Ground-state phase diagram of the Ising model on the sodalite net

The infinite sodalite net has sites (2,1,0), (1,2,0), (2,0,1), (0,2,1), (1,0,2), (0,1,2), repeated with periods (2,2,2), (2,−2,2) and (−2,2,2), with metric R² = x² + y² + z². Each site has a spin σ = ±1, and H = Σ J σᵢσⱼ + Σ Y σᵢσⱼσₖσₗ, counting each pair once, with couplings labelled by symmetry class. Y acts on every image of the square (2,0,−1), (2,−1,0), (2,1,0), (2,0,1) (1/2 per site).

class | R² | example | pairs per site
1 | 2 | (2,1,0) to (1,2,0) | 2
2 | 4 | (2,−1,0) to (2,1,0) | 1
3 | 6 | (1,2,0) to (2,0,1) | 4

Bound the ground-state energy per site, E₀, for all real J₁, J₂, J₃ and Y.

With spatial averages C = ⟨σᵢσⱼ⟩ and U = ⟨σᵢσⱼσₖσₗ⟩, the energy per site is E = 2J₁C₁ + J₂C₂ + 4J₃C₃ + (1/2)YU. An inequality that holds in every state of a small cluster can be averaged over all the cluster's symmetry images. That makes it a linear constraint on these moments in any configuration, periodic or not. Below, a, b, c, … are the values on a cluster's sites, in order, and brackets give the classes of their pairs.

On the triangle a (2,1,0), b (1,2,0), c (2,0,1) [ab, ac in class 1; bc in 3], ⟨(b+c−a)²⟩ = 3 − 4C₁ + 2C₃ ≥ 1, as the sum is odd, so L₁ = 1 − 2C₁ + C₃ ≥ 0.
On the equilateral triangle a (1,2,0), b (2,0,1), c (0,1,2) [all pairs in class 3], (a+b+c)² ≥ 1 gives L₂ = 1 + 3C₃ ≥ 0.
On (2,−1,0), (2,1,0), (1,0,2) [ab in 2; ac, bc in 3], (a+b−c)² ≥ 1 gives L₃ = 1 + C₂ − 2C₃ ≥ 0.
On the sites of L₁, (a+b+c)² ≥ 1 gives L₄ = 1 + 2C₁ + C₃ ≥ 0.
On the square a (2,0,−1), b (2,−1,0), c (2,1,0), d (2,0,1), add these lines, whose means follow the arrows:
  −(ad + bc) → −2C₂
  abcd → U
Over 2⁴ states the least sum is −1, so L₅ = 1 − 2C₂ + U ≥ 0.
On the square a (2,0,−1), b (2,−1,0), c (2,1,0), d (2,0,1) [ab, ac, bd, cd in 1; ad, bc in 2; abcd in U], ⟨(1−a)(1+b)(1+c)(1−d) + (1+a)(1−b)(1−c)(1+d)⟩ = 2 − 8C₁ + 4C₂ + 2U, so L₆ = 1 − 4C₁ + 2C₂ + U ≥ 0.
On the sites of L₆, ⟨(1−a)(1−b)(1−c)(1−d) + (1+a)(1+b)(1+c)(1+d)⟩ = 2 + 8C₁ + 4C₂ + 2U, so L₇ = 1 + 4C₁ + 2C₂ + U ≥ 0.
On a (2,0,−1), b (2,1,0), c (1,2,0), d (3,2,0), e (2,0,1) [ab, bc, bd, be in 1; ae, cd in 2; ac, ad, ce, de in 3], ⟨(a−b+c+d+e)²⟩ = 5 − 8C₁ + 4C₂ + 8C₃ ≥ 1, so L₈ = 1 − 2C₁ + C₂ + 2C₃ ≥ 0.
On the sites of L₈, ⟨(a+b+c+d+e)²⟩ = 5 + 8C₁ + 4C₂ + 8C₃ ≥ 1, so L₉ = 1 + 2C₁ + C₂ + 2C₃ ≥ 0.
On a (2,0,−1), b (0,2,−1), c (2,−1,0), d (2,1,0), e (1,2,0), f (3,2,0), g (2,3,0), k (2,0,1), l (0,2,1), m (1,0,2), add:
  2(bl + dg) + ak + ef − cd → 5C₂
  2(bd + bg + dl + gl) + ae + af + dm + ek + fk + lm → 14C₃
  bm + gm − (bc + cl) → 0, in a further class 7, with R² = 14
  −(acdk + defg) → −2U
Over 2¹⁰ states the least sum is −7, so L₁₀ = 7 + 5C₂ + 14C₃ − 2U ≥ 0.
On a cluster of 18 sites, optimized weights (not listed), checked on all 2¹⁸ states, give L₁₁ = 9 − 2C₁ + 5C₂ + 14C₃ − 4U ≥ 0.
On a cluster of 18 sites, optimized weights (not listed), checked on all 2¹⁸ states, give L₁₂ = 9 + 2C₁ + 5C₂ + 14C₃ − 4U ≥ 0.

These, with the obvious 1 − U ≥ 0, enclose a polytope with 20 vertices. As E is linear, its least value at a vertex bounds E₀ from below.

vertex | k with Lₖ = 0 | C₁ | C₂ | C₃ | U | E
I | 1, 3, 5, 6 | 1 | 1 | 1 | 1 | (4J₁ + 2J₂ + 8J₃ + Y)/2
II | 3, 6, 7, 8, 9, 10, 11, 12 | 0 | −1 | 0 | 1 | (Y − 2J₂)/2
III | 2, 4, 5 | −1/3 | 1 | −1/3 | 1 | (6J₂ + 3Y − 4J₁ − 8J₃)/6
IV | 2, 4, 5, 7, 9 | −1/3 | 1/3 | −1/3 | −1/3 | (2J₂ − 4J₁ − 8J₃ − Y)/6
V | 1, 2, 5 | 1/3 | 1 | −1/3 | 1 | (4J₁ + 6J₂ − 8J₃ + 3Y)/6
VI | 1, 2, 5, 6, 8 | 1/3 | 1/3 | −1/3 | −1/3 | (4J₁ + 2J₂ − 8J₃ − Y)/6
VII | 3, 5, 6, 7 | 0 | 0 | 1/2 | −1 | (4J₃ − Y)/2
VIII | 2, 6, 7, 8, 9 | 0 | −1/3 | −1/3 | −1/3 | (−2J₂ − 8J₃ − Y)/6
IX | 3, 4, 5, 7 | −1 | 1 | 1 | 1 | (2J₂ + 8J₃ + Y − 4J₁)/2
X | 1, 6, 8 | 1/2 | 0 | 0 | 1 | (2J₁ + Y)/2
XI | 2, 8, 11 | 1/6 | 0 | −1/3 | 1 | (2J₁ − 8J₃ + 3Y)/6
XII | 2, 5, 6, 7 | 0 | 0 | −1/3 | −1 | (−8J₃ − 3Y)/6
XIII | 2, 9, 12 | −1/6 | 0 | −1/3 | 1 | (3Y − 2J₁ − 8J₃)/6
XIV | 4, 7, 9 | −1/2 | 0 | 0 | 1 | (Y − 2J₁)/2
XV | 1, 2, 8 | 1/3 | 1/3 | −1/3 | 1 | (4J₁ + 2J₂ − 8J₃ + 3Y)/6
XVI | 2, 8, 9, 10 | 0 | −1/3 | −1/3 | 1/3 | (Y − 2J₂ − 8J₃)/6
XVII | 2, 4, 9 | −1/3 | 1/3 | −1/3 | 1 | (2J₂ + 3Y − 4J₁ − 8J₃)/6
XVIII | 2, 8, 10, 11 | 1/9 | −1/9 | −1/3 | 8/9 | (2J₁ − J₂ − 12J₃ + 4Y)/9
XIX | 2, 10, 11, 12 | 0 | −1/15 | −1/3 | 1 | (15Y − 2J₂ − 40J₃)/30
XX | 2, 9, 10, 12 | −1/9 | −1/9 | −1/3 | 8/9 | (4Y − 2J₁ − J₂ − 12J₃)/9

Periodic structures realize these:
I: σ = +1 everywhere.
II: σ = −1 only at (2,1,0), (1,2,0), (2,0,1), with periods (2,2,2), (2,−2,2), (−2,2,2) (6-site cell).
III: σ = −1 only where y ≡ 1 mod 2 (6-site cell).
IV: σ = −1 only at (2,1,0), (2,0,1), (0,2,1), with periods (2,2,2), (2,−2,2), (−2,2,2) (6-site cell).
V: σ = −1 only at (2,0,1), (1,0,2), (3,0,2), (0,1,2), (0,3,2), (2,0,3), with periods (4,0,0), (0,4,0), (0,0,4) (12-site cell).
VI: σ = −1 only where y ≡ 0, 3 mod 4 (12-site cell).
VII: σ = −1 only at (2,1,0), (0,2,1), (1,0,2), with periods (4,0,0), (0,4,0), (0,0,4) (12-site cell).
VIII: σ = −1 only at (1,2,0), (3,2,0), (2,3,0), (0,2,1), (0,1,2), (0,2,3), with periods (2,2,2), (2,−2,2), (4,0,−4) (12-site cell).
IX: σ = −1 only at (1,2,0), (3,2,0), (2,0,1), (0,1,2), (0,3,2), (2,0,3), with periods (4,0,0), (0,4,0), (0,0,4) (12-site cell).
X: σ = −1 only where x + y + z ≡ 1, 3 mod 8 (24-site cell).
XI: σ = −1 only at (3,0,−2), (0,3,−2), (0,2,−1), (1,2,0), (3,2,0), (0,2,1), (1,0,2), (0,1,2), (2,0,3), (2,1,4), (2,3,4), (2,0,5), with periods (4,0,0), (0,4,0), (0,0,8) (24-site cell).
XII: σ = −1 only at (0,3,−2), (0,2,−1), (−2,1,0), (2,1,0), (1,2,0), (3,2,0), (−2,0,1), (0,2,1), (0,1,2), (2,0,3), (0,2,3), (0,2,5), with periods (0,4,0), (4,0,4), (4,0,−4) (24-site cell).
XIII: σ = −1 only at (2,0,−1), (0,2,−1), (2,1,0), (1,2,0), (1,0,2), (3,0,2), (0,1,2), (0,3,2), (1,2,4), (2,3,4), (2,0,5), (0,2,5), with periods (4,0,0), (0,4,0), (0,0,8) (24-site cell).
XIV: σ = −1 only at (1,0,−2), (2,0,−1), (−2,1,0), (−1,2,0), (1,2,0), (2,3,0), (0,−2,1), (2,0,1), (0,−1,2), (3,0,2), (0,1,2), (0,2,3), with periods (4,4,0), (4,0,4), (0,4,4) (24-site cell).
XV: σ = −1 only at (2,0,−3), (0,−1,−2), (−1,0,−2), (1,0,−2), (0,1,−2), (0,−2,−1), (0,2,−1), (1,−2,0), (−1,2,0), (1,2,0), (3,2,0), (0,−2,1), (0,2,1), (0,−1,2), (−1,0,2), (1,0,2), (0,1,2), (−2,0,3), (2,0,3), (2,−1,4), (−2,1,4), (2,1,4), (2,3,4), (2,0,5), with periods (4,4,0), (4,−4,0), (4,0,8) (48-site cell).
XVI: σ = −1 only at (−1,0,−2), (0,3,−2), (0,−2,−1), (−2,0,−1), (2,0,−1), (1,−2,0), (2,−1,0), (2,1,0), (−1,2,0), (3,2,0), (−2,3,0), (0,2,1), (2,4,1), (0,−1,2), (−1,0,2), (5,0,2), (0,1,2), (4,1,2), (1,4,2), (0,−2,3), (2,1,4), (1,2,4), (2,0,5), (0,2,5), with periods (4,4,4), (4,−4,4), (−4,4,4) (48-site cell).
XVII: σ = −1 only at (0,−1,−2), (3,0,−2), (0,1,−2), (0,−2,−1), (−2,0,−1), (2,0,−1), (0,2,−1), (0,−2,1), (−2,0,1), (2,0,1), (0,2,1), (0,−1,2), (3,0,2), (0,1,2), (1,4,2), (1,−2,4), (2,−1,4), (−2,1,4), (2,1,4), (−1,2,4), (1,2,4), (3,2,4), (2,3,4), (1,0,6), with periods (4,4,0), (4,−4,0), (4,0,8) (48-site cell).

No structure was found for XVIII, XIX or XX, so the bounds do not meet everywhere. At J₁ = 1, J₂ = 2, J₃ = 2, Y = −1, for example, XX and XVI give −32/9 ≤ E₀ ≤ −7/2, a gap of 0.37% of the range of the realized vertices' energies, −7/2 to 23/2. A realized vertex is a ground state wherever no adjacent vertex (in brackets) is lower, for example:
XV: J₂ ≥ 0 (V), Y ≤ 0 (VI), J₁ + 4J₃ ≥ J₂ (X), J₁ + J₂ ≤ 0 (XI).
XVI: 4J₃ + Y ≥ 2J₂ (II), Y ≤ 0 (VIII), 4J₁ + 4J₂ + 5Y ≥ 0 (XVIII), 4J₂ + 5Y ≥ 4J₁ (XX).
XVII: J₂ ≥ 0 (III), Y ≤ 0 (IV), J₁ ≥ J₂ (XIII), 4J₃ ≥ J₁ + J₂ (XIV).

The last table starts from the box in which each moment has its own range, and admits the Lₖ by cluster size. It counts the region's vertices and those that a structure realizes. The searches whose results were kept took 2 s.

inequalities | vertices | realized | relative volume
none | 16 | 2 | 14.4
up to 3 sites | 16 | 4 | 3.41
up to 4 sites | 12 | 9 | 1.03
up to 5 sites | 15 | 14 | 1.001
up to 10 sites | 17 | 15 | 1.00002
up to 18 sites | 20 | 17 | 1.00000